A one-dimensional cluster ABCD with contact forces

The real line holds one particle A of mass 2, one particle B of mass 4, one particle C of mass 1 and one particle D of mass 1. H = Σpᵢ²/2mᵢ + Σgᵢⱼδ(xᵢ − xⱼ) over six pairs (ħ = 1), where g(AB) = −2, g(AC) = −4, g(AD) = −4, g(BC) = 2, g(BD) = −2 and g(CD) = −1. Is ABCD stable, and where is the bottom E of its spectrum?

Decimal bounds, including those on the margin of stability, are rounded outwards (lower ones down, upper ones up). Percentages come from the printed bounds.

A pair of reduced mass μ has the cusp exp(−κ|x|), with κ = −μg: κ(AB) = 2 × 4/3 = 8/3, κ(AC) = 4 × 2/3 = 8/3, κ(AD) = 4 × 2/3 = 8/3, κ(BC) = −2 × 4/5 = −8/5, κ(BD) = 2 × 4/5 = 8/5 and κ(CD) = 1 × 1/2 = 1/2. So AB is bound at −½ × 8/3 × 2 = −8/3, AC is bound at −½ × 8/3 × 4 = −16/3, AD is bound at −½ × 8/3 × 4 = −16/3, BD is bound at −½ × 8/5 × 2 = −8/5 and CD is bound at −½ × 1/2 × 1 = −1/4.

Hall–Post: the internal kinetic energy is the sum of the pairs' relative ones with weights (mᵢ + mⱼ)/8, and each weight divides that pair's energy. Dropping the BC repulsion leaves E ≥ −(8/3)/(3/4) − (16/3)/(3/8) − (16/3)/(3/8) − (8/5)/(5/8) − (1/4)/(1/4) = −889/25 = −35.5600.

Barta: E is at least the least Hψ/ψ of any positive ψ. The product ψ of the six cusps cancels every δ, and decays in each gap at the rate a = Σκ of the pairs spanning it. With vᵢ = −∂ᵢ ln ψ/mᵢ, the twelve orderings up to reflection have
ordering | a | v | Hψ/ψ = −Σ½mv² | probability, rounded to sum to 1
ABCD | 8, 16/3, 143/30 | −4, 2/3, 17/30, 143/30 | −2841/100 | 0.0213
ABDC | 8, 16/3, 47/30 | −4, 2/3, 113/30, 47/30 | −2521/100 | 0.0649
ACBD | 8, 127/30, 143/30 | −4, 113/30, −2/15, 143/30 | −3449/100 | 0.0269
ACDB | 8, 127/30, 8/3 | −4, 113/30, 47/30, 2/3 | −2521/100 | 0.0480
ADBC | 8, 223/30, 47/30 | −4, 17/30, 22/15, 47/30 | −2169/100 | 0.0466
ADCB | 8, 223/30, 8/3 | −4, 17/30, 143/30, 2/3 | −2841/100 | 0.0273
BACD | 8/3, 16/3, 143/30 | −2/3, −4/3, 17/30, 143/30 | −12769/900 | 0.0640
BADC | 8/3, 16/3, 47/30 | −2/3, −4/3, 113/30, 47/30 | −9889/900 | 0.1946
BCAD | 8/3, 223/30, 143/30 | −2/3, −143/30, 4/3, 143/30 | −22849/900 | 0.0459
BDAC | 8/3, 127/30, 47/30 | −2/3, −47/30, 4/3, 47/30 | −4609/900 | 0.2452
CABD | 47/30, 127/30, 143/30 | −47/30, −4/3, −2/15, 143/30 | −12961/900 | 0.1372
CBAD | 47/30, 223/30, 143/30 | −47/30, −22/15, 4/3, 143/30 | −16801/900 | 0.0781
The least value, in ACBD, proves E ≥ −3449/100 = −34.4900. The probabilities go as 1/Πa, and averaging with their unrounded values gives E ≤ −15.0662.

The v need not be a gradient. Squaring ∂ᵢ + mᵢvᵢ proves E ≥ −max Σ½mv² whenever the separation speeds of two neighbours, before and after their exchange, add up to at least −2g: 4 for AB, 8 for AC, 8 for AD, −4 for BC, 4 for BD and 2 for CD. The optimum rounds to this, with v reversed and negated in mirror images.
ordering | v | Σ½mv²
ABCD | −3.27, 0.74, 0.11, 3.47 | 17.8146
ABDC | −3.18, 0.25, 3.36, 2 | 17.8822
ACBD | −2.67, 3.08, −0.29, 3.41 | 17.85435
ACDB | −3.64, 1.62, 0.9, 1.2 | 17.8468
ADBC | −3.63, 0.53, 1.42, 1.03 | 17.8806
ADCB | −3.08, 1.16, 3.88, 0.27 | 17.8322
BACD | −1.16, −1.17, 2.26, 4.75 | 17.89515
BADC | −1.4, −0.83, 3.87, 3.38 | 17.80955
BCAD | −0.32, −4.04, 0.53, 4.29 | 17.84855
BDAC | −1.48, −1.69, 1.61, 4.35 | 17.8622
CABD | −3.44, −1.19, 0.33, 4.54 | 17.8565
CBAD | −1.16, −1.44, 1.04, 4.88 | 17.8088
In CABD, for instance, CA has 2.25 + 5.75 = 8 with ACBD, AB has 1.52 + 2.48 = 4 with CBAD and BD has 4.21 − 0.21 = 4 with CADB. Hence E ≥ −17.89515.

For an upper bound, let the rate in a gap depend freely on the two groups that it separates: a = 7.3 for A–BCD, 4 for B–ACD, 2.7 for C–ABD, 4.6 for D–ABC, 6.1 for AB–CD, 5.4 for AC–BD and 7.2 for AD–BC.
ordering | probability, rounded to sum to 1 | v | Σ½mv² | contacts Σga
ABCD | 0.0437 | −3.65, 0.3, 1.5, 4.6 | 25.21 | −14.6 + 12.2 − 4.6 = −7
ABDC | 0.0744 | −3.65, 0.3, 3.4, 2.7 | 22.93 | −14.6 − 12.2 − 2.7 = −29.5
ACBD | 0.0494 | −3.65, 1.9, 0.2, 4.6 | 25.79 | −29.2 + 10.8 − 9.2 = −27.6
ACDB | 0.0568 | −3.65, 1.9, 1.4, 1 | 18.11 | −29.2 − 5.4 − 8 = −42.6
ADBC | 0.0631 | −3.65, 0.1, 1.125, 2.7 | 19.50 | −29.2 − 14.4 + 5.4 = −38.2
ADCB | 0.0426 | −3.65, 0.1, 3.2, 1 | 20.45 | −29.2 − 7.2 + 8 = −28.4
BACD | 0.0797 | −1, −1.05, 1.5, 4.6 | 14.81 | −8 − 24.4 − 4.6 = −37
BADC | 0.1358 | −1, −1.05, 3.4, 2.7 | 12.53 | −8 − 24.4 − 2.7 = −35.1
BCAD | 0.0675 | −1, −3.2, 1.3, 4.6 | 19.39 | 8 − 28.8 − 18.4 = −39.2
BDAC | 0.1535 | −1, −1.4, 1.35, 2.7 | 8.448 | −8 − 21.6 − 10.8 = −40.4
CABD | 0.1334 | −2.7, −1.35, 0.2, 4.6 | 16.13 | −10.8 − 10.8 − 9.2 = −30.8
CBAD | 0.1001 | −2.7, −1.125, 1.3, 4.6 | 18.45 | 5.4 − 14.4 − 18.4 = −27.4
The unrounded entries give E ≤ −16.6226, and sums of 3, 8 and 24 such functions give −16.8361, −16.9534 and −17.0067 (1.3 s).

Against E ≤ −17.0067, relative gaps are 109% for Hall–Post, 103% for Barta and 5.0% for the unrounded v, whose bound is −17.8489 (30 ms). Dropping the BC repulsion lowers that to −20.499. Uncertified, the optimum's multipliers (and the trial state) give probability 0.124 (0.135) to CABD, 0.096 (0.131) to BDAC and 0.100 (0.122) to BADC, the trial state's three likeliest orderings, while ⟨δ⟩ is 3.23 (3.22) for AB, 2.69 (2.56) for AC, 3.27 (3.23) for AD, 0.75 (1.25) for BC, 2.62 (2.62) for BD and 1.68 (1.71) for CD.

The same bound on the fragments gives thresholds of at least −12.6558 for C + ABD, at least −12.5429 for B + ACD, at least −6.9957 for D + ABC, −104/15 for AC + BD, −16/3 for AD + BC, −35/12 for AB + CD and at least −1.7608 for A + BCD. So ABCD is stable, by at least 4.3509, or about 26% of |E|.